E⊗e Jahn–Teller model with spin–orbit splitting: bounds on ⟨b†b⟩

A doublet (σz = ±1, σ₊ = σ₋† = |↑⟩⟨↓|) couples to the two circular components a and b of an untruncated vibration. In units of a's quantum,
H = a†a + b†b + 2.5σz + (aσ₊ + a†σ₋) + (b†σ₊ + bσ₋).
Enclose ⟨b†b⟩ in the lowest of the states that H connects to |0,0,↓⟩ (no quanta in a, none in b).

Bounds are rounded outwards (lower ones down, upper ones up), and pivots are rounded down. Widths come from the printed numbers.

aσ₊ annihilates |0,0,↓⟩, and b†σ₊ and a†σ₋ alternately generate |0,0,↓⟩, |0,1,↑⟩, |1,1,↓⟩, |1,2,↑⟩, |2,2,↓⟩, …. In this chain d(n) = ⟨n|H|n⟩ and β(n) = ⟨n−1|H|n⟩², counting sites from 0.
|j,j,↓⟩: d(2j) = j + j − 2.5 = 2j − 2.5, β(2j) = j.
|j,j+1,↑⟩: d(2j+1) = j + (j+1) + 2.5 = 2j + 3.5, β(2j+1) = j+1.
Thus d = −2.5, 3.5, −0.5, 5.5, 1.5, 7.5, 3.5, 9.5, … and β = 0, 1, 1, 2, 2, 3, 3, 4, ….

The lowest state is a trial state for H + εb†b, whose lowest level therefore obeys E(ε) ≤ E(0) + ε⟨b†b⟩. So E(0) is needed from above, and E(±ε) from below. The state ψ = (200, −35, 18, −3) has Σψ² = 41558 and Σdψ² = −100000 + 4287.5 − 162 + 49.5 = −95825, and the links subtract 2(7000√1 + 630√1 + 54√2) ≥ 15412.7, so ⟨H⟩ ≤ (−95825 − 15412.7)/41558 ≤ −2.6766. Its own value of b†b, (1225 + 324 + 18)/41558 ≈ 0.0377, is no bound.

For ε = 0.05, d(2j) = 2.05j − 2.5 and d(2j+1) = 2.05j + 3.55. For any weight q > 0, a link can lower the energy by at most qψ(n)² + (β/q)ψ(n−1)², by a completed square. So H ≥ diag R, with R(n) = d(n) − q(n) − β(n+1)/q(n+1) and q(0) = 0. The weights q(2j) = 1.25j and q(2j+1) = 1.25(j+1) give
R(2j) = 2.05j − 2.5 − 1.25j − 0.8 = 0.8j − 3.3,
R(2j+1) = 2.05j + 3.55 − 1.25(j+1) − 0.8 = 0.8j + 1.5.
Beyond site 3, R(n) ≥ R(4) = −1.7 ≥ x = −2.6752, so there the pivots of H − x, eliminated inwards by p(n) = d(n) − x − β(n+1)/p(n+1), are at least q(n). From q(4) = 2.5, rounding down:
p(3): 8.2752 − 2/2.5 → 7.4752
p(2): 2.2252 − 2/7.4752 → 1.9576
p(1): 6.2252 − 1/1.9576 → 5.7143
p(0): 0.1752 − 1/5.7143 → 0.0002
All are positive, so E(0.05) ≥ −2.6752.

For ε = −0.05, d(2j) = 1.95j − 2.5 and d(2j+1) = 1.95j + 3.45. The same q gives R(2j) = 0.7j − 3.3 and R(2j+1) = 0.7j + 1.4. Beyond site 3, R(n) ≥ R(4) = −1.9 ≥ x = −2.6791, and from q(4) = 2.5:
p(3): 8.0791 − 2/2.5 → 7.2791
p(2): 2.1291 − 2/7.2791 → 1.8543
p(1): 6.1291 − 1/1.8543 → 5.5898
p(0): 0.1791 − 1/5.5898 → 0.0002
So E(−0.05) ≥ −2.6791.

Hence ⟨b†b⟩ ≥ (−2.6752 + 2.6766)/0.05 = 0.028 and ⟨b†b⟩ ≤ (−2.6766 + 2.6791)/0.05 = 0.05. With more digits in the energies, and ⟨b†b⟩ ≈ 0.0389 as the scale:
last site kept | ε | lower | upper | width/⟨b†b⟩
1 | ±0.1 | −0.21 | 0.27 | 12
1 | ±0.01 | −2.31 | 2.38 | 121
1 | ±0.001 | −23.4 | 23.5 | 1206
3 | ±0.1 | 0.0355 | 0.0426 | 0.18
3 | ±0.01 | 0.017 | 0.061 | 1.1
3 | ±0.001 | −0.18 | 0.26 | 11
8 | ±0.1 | 0.0376 | 0.0403 | 0.069
8 | ±0.01 | 0.03876 | 0.03903 | 0.0069
8 | ±0.001 | 0.038882 | 0.038909 | 6.9e-4

The curvature −E″(0) ≈ 0.026 adds about 0.026|ε| to the width at small ε, while errors in the energies are divided by |ε|. From the row with last site 8 and ε = ±0.001, 0.038882 ≤ ⟨b†b⟩ ≤ 0.038909.